A Delsarte–Yudin test of the axes through the tensor product of simplices with 4 and 4 vertices as a ground state of exp(−2r²) on ℝP⁸

N = 16 undirected axes in ℝ⁹ act as classical particles. Two at an angle θ have the distance r = sin θ. The energy E sums exp(−2r²) over all 120 pairs, and E₀ is its minimum. The candidate is the axes through the tensor products of unit vectors to the vertices of regular simplices of 4 and 4 points.

Bounds are rounded outwards (lower ones down, upper ones up). Unlike other decimals, differences from a bound (also as percentages) use its printed value.

Inner products multiply. Changing a factor contributes −1/3 and −1/3 respectively, in 3 and 3 ways. For axes these inner products are squared.

With t = cos²θ, a pair has f(t) = exp(2t − 2). The zonal polynomials of ℝP⁸ are P₁ = (9t − 1)/8, P₂ = (143t² − 66t + 3)/80, P₃ = (221t³ − 195t² + 39t − 1)/64, … Decimals are calculated from unrounded values, and then rounded.
t | partners n | f | P₁ | P₂ | P₃
1/81 | 9 | 0.1387185 | −1/9 | 181/6561 | −4549/531441
1/9 | 6 | 0.1690133 | 0 | −13/405 | 14/729
So E/N = ½ Σ n f = 1.131273. The candidate's structure factors S_k = 1 + Σ n P_k are S₁ = 0, S₂ = 3848/3645, S₃ = 61304/59049, so it's a 1-design. Any configuration's S_k are sums of squares, and for h = Σ c_k P_k,
2E/N = 16c₀ − h(1) + Σ n (f − h) + Σ_(k≥1) c_k S_k.
A bound needs h ≤ f and c₁, c₂, … ≥ 0.

Interpolating f at its own 1/81, 1/81, 1/9, 1/9 gives Newton coefficients 0.1387185, 0.277437, 0.2966434, 0.2043572, and h = 0.1759433 + 0.3928598 P₁ + 0.2513043 P₂ + 0.05918037 P₃. It proves E₀/N ≥ 0.9679, and misses the candidate by (c₂S₂ + c₃S₃)/2 ≈ 0.163.

With S₁ = 0 the 15 partners have the mean t = 7/135, so Jensen's inequality suggests a tangent nearby. At t = 1/19, f = 0.1503579 and f′ = 0.3007158, so the tangent is h = 0.1679436 + 0.2673029 P₁. The slack f − h = (t − 1/19)² f⁽²⁾(ξ)/2 is nonnegative, like every derivative of f. Hence E₀/N ≥ (16c₀ − h(1))/2 ≈ (16 × 0.1679436 − 0.4352465)/2, and
1.12592 ≤ E₀/N ≤ 1.13128.

These bounds differ by 0.00536, which is 2.8% of the 0.191 saved over random positions. Of the slack, 40.0% comes from t = 1/81 and 60.0% from t = 1/9. The candidate is not a ground state: numerical descent reaches a verified E/N ≤ 1.12690, which is below the candidate's E/N by 0.00437, or 82% of the gap. So 1.12592 ≤ E₀/N ≤ 1.12690.